Temple's bound by hand for the lowest Pᵉ level of charges −2, −1, +5 with masses 3, 1, ∞

Particles 1, 2 and 3 have charges −2, −1, +5 and masses 3, 1, ∞, and move in continuous space. With ħ = 1,
H = p₁²/6 + p₂²/2 − 10/r₁ − 5/r₂ + 2/r₁₂,
where r₁ and r₂ are measured from particle 3.
The Pᵉ sector has L = 1 and even parity. It has no s orbitals, so its continuum starts at E∞ = −37.5, the 2p energy of the pair (1, 3). Enclose its lowest level E₁ with a single exponential, relative to the binding energy B = E∞ − E₁.

Bounds are rounded outwards (lower ones down, upper ones up). Gaps and the final percentages come from the printed numbers.

The next level. Removing the positive term 2/r₁₂ lowers the first levels to −40.625 (2p2p), −350/9 (2p3p), −38.28125 (2p4p) and −38 (2p5p). On 2p2p, 2p3p and 2p4p, r₁₂ has the matrix D ≈ [1.0164, −0.34994, −0.14584; −0.34994, 2.5073, −0.75004; −0.14584, −0.75004, 4.6041], and by Cauchy–Schwarz 1/r₁₂ is at least the operator that is D⁻¹ on them and 0 elsewhere (Bazley's projection). Adding 2D⁻¹ to their energies gives [−38.52687, 0.32873, 0.12001; 0.32873, −37.99885, 0.15541; 0.12001, 0.15541, −37.81774], with eigenvalues −38.6865, −38.0207 and −37.6363. 2p5p and the higher states stay put, so, rounding down, E₂ ≥ −38.021. With no level in between, (H − E₁)(H + 38.021) ≥ 0, which is Temple's E₁ ≥ ⟨H⟩ − σ²/(−38.021 − ⟨H⟩) for a state with ⟨H⟩ < −38.021 and variance σ².

An uncorrelated function. Take φ = A exp(−15r₁ − 1.4r₂), with wⱼ = xⱼ + iyⱼ, A = w₁z₂ − z₁w₂ and θᵢ the angle at particle i:
Hφ/φ = −38.48 − 2.2/r₂ + 2/r₁₂.
Here ⟨1/r₂⟩ = 0.7 and ⟨1/r₁₂⟩ ≈ 0.69414, so ⟨H⟩ ≈ −38.48000 − 1.54000 + 1.38828 = −38.63172, which rounds up to −38.6317. Also ⟨1/r₁₂²⟩ ≈ 0.63793, ⟨1/r₂²⟩ = 49/75 and ⟨1/(r₂r₁₂)⟩ ≈ 0.64014. The covariances of 1/r₂ and 1/r₁₂ are
[0.16333, 0.15424; 0.15424, 0.15610].
Weighted by the coefficients in Hφ/φ, the diagonal gives 0.7905 + 0.6244 and the cross terms −1.3573, so σ² ≈ 0.0576. Subtracting 0.0576/0.6107 gives −38.7261 ≤ E₁ ≤ −38.6317.

A correlated function. Take φ = A exp(−15r₁ − 1.5r₂ + 0.05r₁₂):
Hφ/φ = −2897/75 − 2/r₂ + 28/(15r₁₂) + 0.25 cos θ₁ + 0.075 cos θ₂.
Here ⟨1/r₂⟩ ≈ 0.725224, ⟨1/r₁₂⟩ ≈ 0.718275, ⟨cos θ₁⟩ ≈ 0.0991034 and ⟨cos θ₂⟩ ≈ 0.991034, so ⟨H⟩ ≈ −38.6266667 − 1.4504480 + 1.3407800 + 0.0247759 + 0.0743276 = −38.6372312, which rounds up to −38.63723. The covariances of 1/r₂, 1/r₁₂, cos θ₁ and cos θ₂ are
[0.17550, 0.16487, 0.021982, −0.0055172; 0.16487, 0.16669, −5.2878e-4, −0.0052878; 0.021982, −5.2878e-4, 0.19847, −7.0504e-4; −0.0055172, −0.0052878, −7.0504e-4, 4.6092e-4].
Weighted by the coefficients in Hφ/φ, the diagonal gives 0.70200 + 0.58082 + 0.01240 + 0.000003 and the cross terms −1.25336, so σ² ≈ 0.0419. Subtracting 0.0419/0.61623 gives −38.7053 ≤ E₁ ≤ −38.63723.

For scale, a separate calculation with 111 Hylleraas terms gives −38.6411816 ≤ E₁ ≤ −38.6411769, whose upper end gives B ≈ 1.14. These are several choices of exp(−αr₁ − βr₂ + γr₁₂), some tuned on a coarse grid:
choice | α, β, γ | E₁ ≤ | σ² | E₁ ≥ | gap/B
hydrogenic | 15, 2.5, 0 | −38.1876 | 1.84 | −49.3 | 9.7
tuned for ⟨H⟩ at γ = 0 | 15, 1.5, 0 | −38.6393 | 0.0562 | −38.7302 | 0.080
tuned for Temple at γ = 0 | 15, 1.4, 0 | −38.6317 | 0.0576 | −38.7261 | 0.083
tuned for ⟨H⟩ | 15, 1.6, 0.05 | −38.6401 | 0.0420 | −38.7080 | 0.060
tuned for Temple | 15, 1.5, 0.05 | −38.63723 | 0.0419 | −38.7053 | 0.060
exact cusps | 15, 2.5, 0.75 | −38.5323 | 2.72 | −43.86 | 4.7

One more term, ψ = (1 + t f) A exp(−15r₁ − 1.5r₂ + 0.05r₁₂), with t chosen for the lower bound:
f | t | E₁ ≤ | σ² | E₁ ≥ | gap/B
r₁₂² | −0.0042 | −38.6382 | 0.0399 | −38.7029 | 0.057
r₁r₂ cos θ₃ | 0.011 | −38.63727 | 0.0396 | −38.7016 | 0.056
r₂² | 0.081 | −38.5942 | 0.0595 | −38.6981 | 0.091
The table leaves out f = r₁₂, (r₁ − r₂)², r₁r₂, r₁, r₂ and (r₁₂ − r₂), each of which removes under 3% of the lower bound's error. For f = r₂², in Lehmann's form, E₁ ≥ −38.021 + ‖(H + 38.021)ψ‖²/⟨ψ|H + 38.021|ψ⟩ ≈ −38.021 − (0.4216 + 2.698t + 4.970t²)/(0.6162 + 4.146t + 6.338t²), which at t = 0.081 is at least −38.6981.

Measured from −38.6411769, that function's upper bound is 4.1% of B higher and its lower bound 5.0% lower, against 170% without repulsion. Bazley's small matrix itself gives E₁ ≥ −38.687, which is 4.0% lower, and so beats every Temple bound from these one- and two-term functions.